Order of two Bloch levels at k = (1/2, 1/2) in a centred rectangular lattice with plane group c2mm

A particle in the infinite continuum has H = −∇² + V, with

V = −0.4 C₁ − 0.3 C₂ + 0.2 C₃
C₁ = cos x cos y
C₂ = cos 2x
C₃ = cos 2y

The coordinates are the phases bᵢ·r of the conventional cell's reciprocal basis, so ∇² = ∂x² + 1.5∂y², with energies in units of ħ²b₁²/2m. Reciprocal vectors G = (h, j) have integer entries with h + j even, and |G|² = h² + 1.5j².

At Bloch vector k = (1/2, 1/2), sector A is odd under (x, y) → (−x, −y). Sector B is even under (−x, −y). Bound their lowest levels, E_A and E_B, and Δ = E_B − E_A.

Bounds are rounded outwards (lower ones down, upper ones up). Percentages, and bounds on Δ for this V, come from the printed numbers.

Term by term V ≥ −(0.4×1 + 0.3×1 + 0.2×1) = −0.9, and subdividing the cell proves V ≥ v = −0.601.

Sector A has symmetrized waves of kinetic energy 0.625, 2.625, 3.625, …, of which nine are needed.

function | kinetic energy t | mean square
f₁ = sin(x/2 + y/2) | 0.625 | 1/2
f₂ = sin(3x/2 − y/2) | 2.625 | 1/2
f₃ = sin(x/2 − 3y/2) | 3.625 | 1/2
f₄ = sin(3x/2 + 3y/2) | 5.625 | 1/2
f₅ = sin(5x/2 + y/2) | 6.625 | 1/2
f₆ = sin(5x/2 − 3y/2) | 9.625 | 1/2
f₇ = sin(x/2 + 5y/2) | 9.625 | 1/2
f₈ = sin(3x/2 − 5y/2) | 11.625 | 1/2
f₉ = sin(x/2 − 7y/2) | 18.625 | 1/2

C₁f₁ = −(1/4) f₁ + (1/4) f₂ − (1/4) f₃ + (1/4) f₄
C₂f₁ = −(1/2) f₂ + (1/2) f₅
C₃f₁ = (1/2) f₃ + (1/2) f₇
Vf₁ = 0.1 f₁ + 0.05 f₂ + 0.2 f₃ − 0.1 f₄ − 0.15 f₅ + 0.1 f₇
C₁f₃ = −(1/4) f₁ + (1/4) f₂ − (1/4) f₇ + (1/4) f₈
C₂f₃ = −(1/2) f₄ + (1/2) f₆
C₃f₃ = (1/2) f₁ + (1/2) f₉
Vf₃ = 0.2 f₁ − 0.1 f₂ + 0.15 f₄ − 0.15 f₆ + 0.1 f₇ − 0.1 f₈ + 0.1 f₉

So f₁ has energy θ = 0.625 + 0.1 = 0.725, and squared couplings (after normalization) w₂ = 0.05² = 0.0025, w₃ = 0.2² = 0.04, w₄ = 0.1² = 0.01, w₅ = 0.15² = 0.0225 and w₇ = 0.1² = 0.01. Orthogonal to f₁ and f₃, H ≥ t + v ≥ 2.625 − 0.601 = 2.024. So E = 0.7007 is a lower bound if the Schur complement of H − E on f₁ and f₃ is nonnegative. Each other function lowers that by at most the product of its couplings over t + v − E, which leaves 1/2 × [[a, b], [b, c]], with
a = 0.0243 − 0.0025/1.3233 − 0.01/4.3233 − 0.0225/5.3233 − 0.01/8.3233 ≥ 0.01466
c = 2.9243 − 0.01/1.3233 − 0.0225/4.3233 − 0.0325/8.3233 − 0.01/10.3233 − 0.01/17.3233 ≥ 2.90608
|b| = |0.2 + 0.005/1.3233 + 0.015/4.3233 − 0.01/8.3233| ≤ 0.20605
As a > 0 and ac ≥ b², E_A ≥ 0.7007. From above, f₁ + u f₃ has energy (0.725 + 0.4 u + 3.625 u²)/(1 + u²), and u = −0.069 gives E_A ≤ 0.7113.

Sector B starts at t = 0.625, 2.625, 3.625, …, of which nine are needed.

function | t | mean square
g₁ = cos(x/2 + y/2) | 0.625 | 1/2
g₂ = cos(3x/2 − y/2) | 2.625 | 1/2
g₃ = cos(x/2 − 3y/2) | 3.625 | 1/2
g₄ = cos(3x/2 + 3y/2) | 5.625 | 1/2
g₅ = cos(5x/2 + y/2) | 6.625 | 1/2
g₆ = cos(5x/2 − 3y/2) | 9.625 | 1/2
g₇ = cos(x/2 + 5y/2) | 9.625 | 1/2
g₈ = cos(3x/2 − 5y/2) | 11.625 | 1/2
g₉ = cos(7x/2 − y/2) | 12.625 | 1/2

C₁g₁ = (1/4) g₁ + (1/4) g₂ + (1/4) g₃ + (1/4) g₄
C₂g₁ = (1/2) g₂ + (1/2) g₅
C₃g₁ = (1/2) g₃ + (1/2) g₇
Vg₁ = −0.1 g₁ − 0.25 g₂ − 0.1 g₄ − 0.15 g₅ + 0.1 g₇
C₁g₂ = (1/4) g₁ + (1/4) g₃ + (1/4) g₅ + (1/4) g₆
C₂g₂ = (1/2) g₁ + (1/2) g₉
C₃g₂ = (1/2) g₄ + (1/2) g₈
Vg₂ = −0.25 g₁ − 0.1 g₃ + 0.1 g₄ − 0.1 g₅ − 0.1 g₆ + 0.1 g₈ − 0.15 g₉

Here θ = 0.625 − 0.1 = 0.525, and w₂ = 0.25² = 0.0625, w₄ = 0.1² = 0.01, w₅ = 0.15² = 0.0225 and w₇ = 0.1² = 0.01. Keeping g₁ and g₂, with E = 0.488 below 3.625 − 0.601:
a = 0.037 − 0.01/4.536 − 0.0225/5.536 − 0.01/8.536 ≥ 0.02955
c = 2.137 − 0.01/2.536 − 0.01/4.536 − 0.01/5.536 − 0.01/8.536 − 0.01/10.536 − 0.0225/11.536 ≥ 2.12497
|b| = |−0.25 + 0.01/4.536 − 0.015/5.536| ≤ 0.25051
As a > 0 and ac ≥ b², E_B ≥ 0.488. From above, g₁ + u g₂ has energy (0.525 − 0.5 u + 2.625 u²)/(1 + u²), and u = 0.12 gives E_B ≤ 0.4957.

So far −0.2233 ≤ Δ ≤ −0.205, which already puts B lower. Now let P project on a sector's n functions of least kinetic energy, listed above or not. Ritz's upper bound ignores the rest. Schur's lower bound keeps the couplings to them, but lowers V to −0.601 among them. Aronszajn's lowers W = V + 0.601 ≥ 0 to WP(PWP)⁻¹PW, and also bounds the second level, which Temple's inequality needs.

sector | n | Ritz (upper) | Schur | Aronszajn | Temple | (upper − best lower)/splitting | time
A | 1 | 0.725 | 0.698 | 0.699 | 0.659 | 12% | 3 ms
A | 3 | 0.7096 | 0.7015 | 0.7016 | 0.6868 | 3.7% | 3 ms
A | 7 | 0.7022992 | 0.7022902 | 0.7022902 | 0.7022246 | 0.0042% | 3 ms
A | 16 | 0.70229057 | 0.70229053 | 0.70229053 | 0.70229005 | 1.9×10⁻⁵% | 4 ms
B | 1 | 0.525 | 0.477 | 0.481 | 0.461 | 21% | 2 ms
B | 3 | 0.4957 | 0.4880 | 0.4882 | 0.4750 | 3.5% | 2 ms
B | 7 | 0.488748 | 0.488693 | 0.488693 | 0.488452 | 0.026% | 2 ms
B | 16 | 0.48869586 | 0.48869581 | 0.48869581 | 0.48869528 | 2.3×10⁻⁵% | 2 ms

Hence −0.21359476 ≤ Δ ≤ −0.21359467, and B is lower. Among all the levels at this k (uncertified), E_A is band 2 and E_B is band 1.

First-order perturbation theory gives Δ = −0.2. Second order gives 0.725 − 0.0025/2 − 0.04/3 − 0.01/5 − 0.0225/6 − 0.01/9 ≈ 0.70356 for A, which is provably too high, by about 0.59% of |Δ|. For B it gives 0.525 − 0.0625/2 − 0.01/5 − 0.0225/6 − 0.01/9 ≈ 0.48689, which is provably too low, by about 0.85% of |Δ|.

With λV in place of V, the two unrounded second-order sums predict Δ ≈ −0.2 λ − 0.01667 λ².

λ | predicted | certified Δ
−1 | 0.183 | [0.181, 0.182]
0.25 | −0.0510 | [−0.0510, −0.0509]
0.5 | −0.104 | [−0.104, −0.103]
1 | −0.217 | [−0.214, −0.213]
2 | −0.467 | [−0.441, −0.440]
4 | −1.07 | [−0.856, −0.855]